Confining the equilibrium size of ¹A₁g in two electrons on five charges 1/2 (centred square)

Two electrons move in the continuum around fixed point charges: X(2), X(3), X(4) and X(5) go round a square, at a distance R from X(1) at its centre. In atomic units Ĥ = h₁ + h₂ + 1/r₁₂ + C/R, with h = −∇²/2 − (1/2)/r_X(1) − (1/2)/r_X(2) − (1/2)/r_X(3) − (1/2)/r_X(4) − (1/2)/r_X(5). Here C/R is the centres' exact repulsion, so C is 4·(1/4)/1 + 4·(1/4)/1.414 + 2·(1/4)/2 ≈ 1.957. The point group is D4h, with X(1) at (0, 0, 0)R and X(2) at (1.00, 0, 0)R and the others placed by symmetry. E(R) is the lowest level in ¹A₁g (totally symmetric). Where is its minimum, with the shape held fixed?

Bounds are rounded outwards (lower ones down, upper ones up), C is rounded down in the bound for small R, and each chord's constant term comes from its rounded slope. Gaps and percentages come from the printed numbers, and the gaps are rounded up.

At each size, h is replaced by certified lower bounds on its levels, and 1/r₁₂ by the smaller (Q r₁₂ Q)⁻¹ on a set Q of orbital pairs. That is Bazley's lower bound on E, and it also gives a ρ below the next level. A normalized ψ of K correlated Gaussians gives the upper bound λ, with residual r = (Ĥ − λ)ψ. For a shift c that makes Ĥ + c positive, (Ĥ − E)(Ĥ − ρ)/(Ĥ + c) ≥ 0. This weighted form of Temple's inequality puts E within the gap μ(ρ + c)/(ρ − λ) of λ, for a certified μ ≥ ⟨r|(Ĥ + c)⁻¹|r⟩, rounded up far enough to cover the rounding of λ. An uncertified scan with a small basis locates the well and guides the choice of sizes. At R = 1.75, where ρ = −0.223 and c = 1.912:

K | λ | weighted gap
8 | −0.6119 | 0.00300·1.689/0.3889 ≤ 0.0131
16 | −0.61290 | 0.000541·1.689/0.38990 ≤ 0.00235
32 | −0.613074 | 8.00×10⁻⁵·1.689/0.390074 ≤ 0.000347
64 | −0.6131010 | 6.69×10⁻⁶·1.689/0.3901010 ≤ 0.0000290
128 | −0.61310312 | 6.42×10⁻⁷·1.689/0.39010312 ≤ 0.00000278

The well's lowest upper bound is U = −0.61310312, at R = 1.75. Other sizes, each with its own c, can do with fewer Gaussians where they lie well above that:

R | Bazley | ρ | K | λ | weighted gap | best lower bound L | seconds
1.05 | −0.5121 | 0.105 | 16 | −0.48787 | 0.000490·2.722/0.59287 ≤ 0.00225 | −0.49012 | 7.6
1.58 | −0.6225 | −0.181 | 32 | −0.609043 | 7.47×10⁻⁵·1.831/0.428043 ≤ 0.000320 | −0.609363 | 10
1.72 | −0.6246 | −0.217 | 128 | −0.61295605 | 6.65×10⁻⁷·1.716/0.39595605 ≤ 0.00000289 | −0.61295894 | 84
1.747 | −0.6246 | −0.222 | 128 | −0.61309766 | 5.87×10⁻⁷·1.688/0.39109766 ≤ 0.00000254 | −0.61310020 | 93
1.75 | −0.6248 | −0.223 | 128 | −0.61310312 | 6.42×10⁻⁷·1.689/0.39010312 ≤ 0.00000278 | −0.61310590 | 100
1.767 | −0.6243 | −0.227 | 128 | −0.61309713 | 6.90×10⁻⁷·1.676/0.38609713 ≤ 0.00000300 | −0.61310013 | 90
1.795 | −0.6242 | −0.233 | 128 | −0.61295619 | 6.93×10⁻⁷·1.667/0.37995619 ≤ 0.00000305 | −0.61295924 | 89
1.95 | −0.6187 | −0.260 | 32 | −0.609692 | 8.27×10⁻⁵·1.567/0.349692 ≤ 0.000371 | −0.610063 | 15
2.9 | −0.5586 | −0.372 | 8 | −0.5520 | 0.00314·1.124/0.1800 ≤ 0.0197 | −0.5586 | 7.9
6 | −0.3973 | −0.334 | 8 | −0.3940 | 0.00436·0.76/0.0600 ≤ 0.0553 | −0.3973 | 7.9
13 | −0.2934 | −0.287 | 8 | −0.2878 | 0.00423·1.073/0.0008 ≤ 5.6735 | −0.2934 | 6.8

Scaling lengths by R turns R²Ĥ into a kinetic energy plus R times a fixed potential, so R²E is concave and lies above its chords. Between sizes a and b, R²(E − U) is therefore at least its own chord less |U|(R − a)(b − R). Give each size with L > U the reach w = R√((L − U)/|U|), rounded down. By Cauchy–Schwarz, E stays above U between two sizes whose reaches add up to more than the step between them:

R | L − U | w | w + next w, against the step
1.05 | 0.12298312 | 0.47 | 0.593 > 0.53
1.58 | 0.00374012 | 0.123 | 0.1493 > 0.14
1.72 | 0.00014418 | 0.0263 | 0.03011 > 0.027
1.747 | 0.00000292 | 0.00381 | —
1.75 | −0.00000278 | no reach | —
1.767 | 0.00000299 | 0.0039 | 0.0313 > 0.028
1.795 | 0.00014388 | 0.0274 | 0.1644 > 0.155
1.95 | 0.00304012 | 0.137 | 1.001 > 0.95
2.9 | 0.05450312 | 0.864 | 4.414 > 3.1
6 | 0.21580312 | 3.55 | 12.93 > 7
13 | 0.31970312 | 9.38 | —

For small R, uniting the centres and dropping the electrons' repulsion (1s², charge 5/2) gives E ≥ −6.25 + 1.9571/R, which is at least 0.27 up to R = 0.3. Its reach there is 0.36, and 0.83 > 0.75 joins it to R = 1.05. For large R, the lowest level of h is above −0.2791 at R = 13 and never falls on stretching (Lieb and Simon), so from there on E ≥ −0.5582 > U. Over all R, then, E is lowest between R = 1.747 and 1.767 (±0.57%). The chords there, rounded down to R²E ≥ 1.88456594 − 2.14983015R and 1.89402217 − 2.15523371R, keep E above −0.6131060 and −0.6131175, so that minimum is in [−0.6131175, −0.61310312]. The minimum is between 0.36310312 and 0.3631175 below separated centres with one 1s electron on a charge 1/2 and one 1s electron on another charge 1/2 (−1/8 − 1/8 = −0.25), a depth known to ±0.0020%. Other ways of breaking up, or of changing shape, may lie lower. Bazley's bounds alone first exceed U at R = 1.05 and 2.9, going outwards.